Stretching zero-point energy of diboron tetrachloride

Consider the 5 bonds of diboron tetrachloride (SMILES ClB(Cl)B(Cl)Cl), with the dihedral Cl–B–B–Cl near 0°, leaving out all other motion: 1, 2, 3 and 4 are B–Cl (1.755 Å, a = 1.67 Å⁻¹); 5 is B–B (1.726 Å, a = 1.45 Å⁻¹). With Δrᵢ a bond's extension and aᵢ its Morse parameter, let xᵢ = aᵢΔrᵢ ∈ ℝ, pᵢ = −i∂/∂xᵢ and yᵢ = 1 − exp(−xᵢ). Wilson's kinetic matrix and B3LYP/def2-SVP force constants, rounded and without couplings under 0.4%, give symmetric matrices g and f. In cm⁻¹, H = p·gp + y·fy, with

p·gp = 5.61(p₁² + p₂² + p₃² + p₄²) + 6.44p₅² − 4.1(p₁p₂ + p₃p₄) − 3.8(p₁p₅ + p₂p₅ + p₃p₅ + p₄p₅),
y·fy = 33100(y₁² + y₂² + y₃² + y₄²) + 34500y₅² + 8200(y₁y₂ + y₃y₄) + 800(y₁y₃ + y₂y₄) + 1300(y₁y₄ + y₂y₃) + 2000(y₁y₅ + y₂y₅ + y₃y₅ + y₄y₅).

Bound its lowest eigenvalue E. All claims are about this model, not about experiment.

Bounds, including any figure marked "at least", are rounded outwards (lower ones down, upper ones up); within lower bounds, ε and d·η/2 are rounded up, while the full N is shrunk slightly. The percentages below come from the printed numbers.

Uncoupled, each bond would be a Morse oscillator with energy √(gᵢᵢfᵢᵢ) − gᵢᵢ/4, in all 4·429.516 + 469.750 = 2187.814. Since |2gᵢⱼpᵢpⱼ| ≤ ε(gᵢᵢpᵢ² + gⱼⱼpⱼ²) for ε = |gᵢⱼ|/√(gᵢᵢgⱼⱼ), and likewise for f, paying for the cross terms leaves the shares (0.317, 0.317, 0.317, 0.317, −0.268) of the gᵢᵢ and (0.813, 0.813, 0.813, 0.813, 0.88) of the fᵢᵢ. With a share that is negative, this way of separating the bonds gives no useful bound.

Completing a square with any vector field F(x) gives p·gp ≥ div F − F·g⁻¹F. Take F = N(y − η) for a matrix N with diagonal d, so that div F = Σdᵢ(1 − yᵢ), and put η = f⁻¹d/2. What remains is a quadratic form, and

E ≥ tr N − d·η/2 whenever f − Nᵀg⁻¹N ⪰ 0.

For N = diag(211.8, 211.8, 211.8, 211.8, 133.4) that matrix has the pivots 18500, 17400, 15100, 10900, 73.7, and E ≥ 980.6 − 1.27. The choice N = √(gf) makes the matrix vanish. Its trace is half the sum of the harmonic frequencies 381.6, 717.5, 938.6, 946.7, 1107.7, which before their rounding is at least 2045.99. It has d = (403.98, 403.98, 403.98, 403.98, 430.07) and η = (0.00513, 0.00513, 0.00513, 0.00513, 0.00564), whose unrounded values give d·η/2 ≤ 5.36. A rounded version that passes the test exactly is N = [403.97, −67.33, −12.06, −10.03, −83.25; −67.33, 403.97, −10.03, −12.06, −83.25; −12.06, −10.03, 403.97, −67.33, −83.25; −10.03, −12.06, −67.33, 403.97, −83.25; −88.95, −88.95, −88.95, −88.95, 430.06], which gives 2040.58.

From above, take the product of exp(−bᵢ(1 − mᵢ)xᵢ + bᵢyᵢ), with b = (76.81, 76.81, 76.81, 76.81, 73.19) and means ⟨y⟩ = m = (0.00547, 0.00547, 0.00547, 0.00547, 0.0062). Its energy is 1091.30 (kinetic) + 1091.38 (variances) + 6.18 (m·fm). Ritz's method multiplies it by polynomials in y. Each distance below is to the best opposite bound, 2040.63 or 2041.09, relative to the anharmonic correction 5.36.

method | bound | distance | time
N diagonal | ≥ 979.33 | 19800% | 30 ms
N on bonds that meet (17 entries) | ≥ 2009.9 | 582% | 40 ms
N full (25 entries) | ≥ 2040.63 | 8.6% | 8 ms
degree 0 (1 function) | ≤ 2188.9 | 2770% | 40 ms
degree 2 (21 functions) | ≤ 2070.4 | 555% | 40 ms
degree 4 (126 functions) | ≤ 2048.3 | 143% | 50 ms
degree 6 (462 functions) | ≤ 2043.0 | 44% | 60 ms
degree 8 (1287 functions) | ≤ 2041.59 | 18% | 90 ms
degree 12 (6188 functions) | ≤ 2041.09 | 8.6% | 300 ms

So 2040.63 ≤ E ≤ 2041.09 for diboron tetrachloride, and the uncoupled value is too high by at least 140.

Forcing some entries of N to zero, and maximizing its trace again, shows what the 4 kinds of pair with the largest |NᵢⱼNⱼᵢ| are worth; the loss is the fall in the lower bound. Couplings are relative to the geometric mean of the diagonal, and the correlation of the y's is the Ritz state's.

pairs | bonds | in g | in f | correlation | loss
(1,5) (2,5) (3,5) (4,5) | B–Cl, B–B | −0.316 | 0.030 | −0.208 | 350
(1,2) (3,4) | B–Cl, B–Cl | −0.365 | 0.124 | −0.275 | 250
(1,3) (2,4) | B–Cl, B–Cl | 0 | 0.012 | −0.025 | 31
(1,4) (2,3) | B–Cl, B–Cl | 0 | 0.020 | −0.030 | 23

Gaps and ratios use the printed bounds unless stated. Intermediate decimals and uncertified values are each rounded from full precision. The final lower bound is that of the full N, kept to eight decimals. The rounded N that is printed proves less.